Confinement by zero-point motion across flat valleys

(a) A particle in four dimensions has H = −∇² + V with V = 8x²y² + 8x²u² + y²u²/2 + 18z²u² (ħ²/2m = 1). E₀ is its lowest energy. V vanishes along every axis. Show that the spectrum is discrete all the same, and enclose E₀.
(b) As in (a), with V = 8x²y² + 8x²u² + 2y²u² + 18z²u².

Bounds are rounded outwards (lower ones down, upper ones up), and the constant 1.018 is rounded down. Percentage gaps come from the rounded numbers as printed.

(a) Split each term 2kx²y² of V into equal halves. One borrows a share s of y's kinetic energy, with −s∂²/∂y² + kx²y² ≥ √(sk)|x|, and the other borrows likewise from x. What is left separates, and −μ∂²/∂x² + g|x| ≥ 1.018(μg²)^(1/3) by the first zero of Ai′. That operator has a discrete spectrum, so H has too.

Let x lend 9/25, y lend 4/25, z lend 16/25 and u lend 4/25 to each term that contains it. Then
  x: μ = 1 − 2(9/25) = 7/25, g = √((4/25)·4) + √((4/25)·4) = 4/5 + 4/5 = 8/5, μg² = 448/625
  y: μ = 1 − 2(4/25) = 17/25, g = √((9/25)·4) + √((4/25)·(1/4)) = 6/5 + 1/5 = 7/5, μg² = 833/625
  z: μ = 1 − (16/25) = 9/25, g = √((4/25)·9) = 6/5, μg² = 324/625
  u: μ = 1 − 3(4/25) = 13/25, g = √((9/25)·4) + √((4/25)·(1/4)) + √((16/25)·9) = 6/5 + 1/5 + 12/5 = 19/5, μg² = 4693/625
so E₀ ≥ 1.018[(448/625)^(1/3) + (833/625)^(1/3) + (324/625)^(1/3) + (4693/625)^(1/3)] > 4.84.

Upper bound. Let ψ² be Gaussian with variances (α, β, δ, ε) and mean 0, so that its kinetic energy is 1/(4α) + 1/(4β) + 1/(4δ) + 1/(4ε). Here ⟨V⟩ = 8αβ + 8αε + βε/2 + 18δε. With α = 1/5, β = 2/5, δ = 3/10 and ε = 1/5, E₀ ≤ (5/4 + 5/8 + 5/6 + 5/4) + (16/25 + 8/25 + 1/25 + 27/25) = 3623/600 < 6.04.

So 4.84 ≤ E₀ ≤ 6.04, a gap of 20% of the upper bound.

(b) Let x lend 1/4, y lend 1/4, z lend 25/36 and u lend 1/9 to each term that contains it. Then
  x: μ = 1 − 2(1/4) = 1/2, g = √((1/4)·4) + √((1/9)·4) = 1 + 2/3 = 5/3, μg² = 25/18
  y: μ = 1 − 2(1/4) = 1/2, g = √((1/4)·4) + √((1/9)·1) = 1 + 1/3 = 4/3, μg² = 8/9
  z: μ = 1 − (25/36) = 11/36, g = √((1/9)·9) = 1, μg² = 11/36
  u: μ = 1 − 3(1/9) = 2/3, g = √((1/4)·4) + √((1/4)·1) + √((25/36)·9) = 1 + 1/2 + 5/2 = 4, μg² = 32/3
so E₀ ≥ 1.018[(25/18)^(1/3) + (8/9)^(1/3) + (11/36)^(1/3) + (32/3)^(1/3)] > 5.04.

Upper bound. Here ⟨V⟩ = 8αβ + 8αε + 2βε + 18δε. With α = 1/3, β = 1/3, δ = 1/3 and ε = 1/6, E₀ ≤ (3/4 + 3/4 + 3/4 + 3/2) + (8/9 + 4/9 + 1/9 + 1) = 223/36 < 6.20.

So 5.04 ≤ E₀ ≤ 6.20, a gap of 19% of the upper bound.